The order of the 1s 4ℓ levels of charges −1, −1, +5 with masses 1.5, 1, ∞

Particles 1, 2 and 3 have charges −1, −1, +5 and masses 1.5, 1, ∞, and move in continuous space. With ħ = 1,
H = p₁²/3 + p₂²/2 − 5/r₁ − 5/r₂ + 1/r₁₂,
where r₁ and r₂ are measured from particle 3.
Without the repulsion, the fourth S, the third P°, the second D and the lowest F° levels coincide, in the shell 1s 4ℓ. The mark ° means odd parity. In all these sectors the continuum starts at E∞ = −18.75, the 1s energy of the pair (1, 3). Prove in which order the levels lie, by enclosing their binding energies B = E∞ − E.

Bounds and intervals are rounded outwards (lower ends down, upper ends up). So are the percentages, which come from the printed intervals.

First-order perturbation theory, which proves no order, starts from B = 0.78125 and raises the energies by these amounts:
level | direct repulsion | B
S | 0.29490 | 0.48635
P° | 0.31073 | 0.47052
D | 0.31246 | 0.46879
F° | 0.31250 | 0.46875
It suggests the energy order S < P° < D < F°.

A proof needs an upper bound on one level to fall below a lower bound on another. Bazley's projection replaces 1/r₁₂ by the inverse of the matrix of r₁₂ on j hydrogenic states, which by Cauchy–Schwarz lowers every level. It bounds B for each level and for the next one of its sector:
level | j | B ≤ | next level's B ≤ | exponents of r₁, r₂ in its trial function
S | 16 | 0.5368 | 0.3410 | (7.5, 0.77) (7.5, 1.7) (9.8, 7.8)
P° | 14 | 0.5217 | 0.3330 | (7.5, 0.77) (7.5, 1.7) (9.8, 7.8)
D | 12 | 0.5084 | 0.3260 | (7.5, 0.77) (7.5, 1.7) (9.8, 6)
F° | 10 | 0.5021 | 0.3220 | (7.5, 0.77) (7.5, 1.7) (9.8, 6)

With ρ the bound on the next level, Temple's inequality E ≥ ⟨H⟩ − σ²/(ρ − ⟨H⟩) turns a function of small variance σ² into a lower bound, and Lehmann's method picks the best one. Rayleigh–Ritz gives the upper bound. The functions are those exponentials times angular factors and polynomials of degree up to Ω in r₁, r₂, r₁₂. Some exponents were tuned beforehand with dozens of terms, which the times leave out. Brackets give the best interval for B so far, Bazley's bound included. A level is refined, up to Ω = 11 or 380 terms, only while its interval overlaps another's, and otherwise keeps its last one.
Ω = 3 (up to 43 terms, 0.9 s): S [0.51258, 0.53268], P° [0.50118, 0.51239], D [0.50006, 0.50120], F° [0.500009, 0.500029]. In energy, this puts S below P°, D and F°; P° below F°; D below F°.
Ω = 4 (up to 90 terms, 1 s): P° [0.50125, 0.50384], D [0.50007, 0.50028]. In energy, this puts P° below D.

So the energies obey S < P° < D < F°. Between neighbours whose order is proved, B falls by 1.7 to 6.0% from S to P°, 0.19 to 0.75% from P° to D and 0.0081 to 0.055% from D to F°. First order has every proved pair right.